Two equal rooms joined by one door

The hard box 0 < x < 6, 0 < y < 6 has a thin hard wall at x = 3, open for 0 < y < 2. Bound the lowest levels of the continuum −∇².

Bounds, including those on the lowest level's shift, are rounded outwards (lower ones down, upper ones up). Gaps and the shift come from the printed numbers.

Without the wall, the first levels are π²/18 = 0.5483 and 5π²/36 = 1.3708. With the door shut, the first is 5π²/36 = 1.3708. At energy E, the mode sin qy with q = mπ/6 has κ = √(q² − E), and with unit value at the wall and zero at both ends, its slope drops there by D = 2κ coth 3κ.

Weinstein's method lowers the levels by relaxing ψ = 0 on the wall to the single condition ∫gψ dy = 0. Take g = 6 on (2, 2.25) and 1 on (2.25, 6), so that G = ∫g sin qy dy = [6 cos(2q) − 5 cos(9q/4) − cos(6q)]/q. At E = 1.16:

m | κ | D | G | G²/D ≤
1 | 0.94119i | −5.718 | 3.985 | −2.777
2 | 0.25175i | 0.5348 | −0.4435 | 0.368
3 | 1.1434 | 2.292 | −0.242 | 0.026
4 | 1.7962 | 3.593 | −1.910 | 1.016
5 | 2.386 | 4.772 | −0.237 | 0.012
6 | 2.951 | 5.902 | 0.466 | 0.037
7 | 3.5034 | 7.007 | 1.613 | 0.372
8 | 4.048 | 8.096 | 0.239 | 0.008
9 | 4.5877 | 9.175 | −0.655 | 0.047
10 | 5.124 | 10.25 | −1.439 | 0.203

The later terms add at most 0.580, for a total of at most −0.108. A negative total means that the constraint removes the one level below E, so λ₁ ≥ 1.16. From above, let ψ solve −∇²ψ = Eψ in each room. Across the door it is piecewise linear, with 0 at the ends and 1 at 1 and 1 at 1.5. Its transform is F = [sin(q) + 2 sin(3q/2) − 2 sin(2q)]/q². At E = 1.26:

m | κ | D | F | F²D ≤
1 | 0.9929i | −12.08 | 0.6645 | −5.334
2 | 0.4042i | 0.3026 | 1.034 | 0.324
3 | 1.099 | 2.204 | 0.9784 | 2.110
4 | 1.7682 | 3.537 | 0.5923 | 1.241
5 | 2.365 | 4.730 | 0.1193 | 0.068
6 | 2.934 | 5.868 | −0.2026 | 0.241
7 | 3.48907 | 6.9781 | −0.27143 | 0.515
8 | 4.0356 | 8.071 | −0.148 | 0.177
9 | 4.5767 | 9.153 | 0.019 | 0.004
10 | 5.114 | 10.23 | 0.1045 | 0.112

The later terms add at most 0.302, for a total of at most −0.24. This has the sign of ∫|∇ψ|² − Eψ², so λ₁ ≤ 1.26. With several functions of each kind the sums become matrices, whose negative eigenvalues count the levels. The first row below starts afresh, with a constant g on each piece of wall and a single hat function in each door, and later rows subdivide these, most finely near the wall's tips. Levels that the first row already fixes to within 0.05% are left out.

functions g, ψ | λ₁ | λ₃ | λ₅ | λ₁'s gap/shift | time
1, 1 | 1.02 to 1.29 | 1.65 to 1.98 | 2.74 to 3.21 | 201% | 0.1 s
4, 3 | 1.223 to 1.246 | 1.888 to 1.943 | 3.143 to 3.184 | 17% | 90 ms
8, 6 | 1.2336 to 1.2387 | 1.926 to 1.935 | 3.155 to 3.169 | 3.8% | 0.1 s
15, 13 | 1.23604 to 1.23654 | 1.931 to 1.933 | 3.163 to 3.166 | 0.37% | 0.1 s

The shift of λ₁ from the shut room is 0.1342 to 0.1348, and the table divides by the first. This shift is also the splitting from the lowest odd state, since that ignores the door.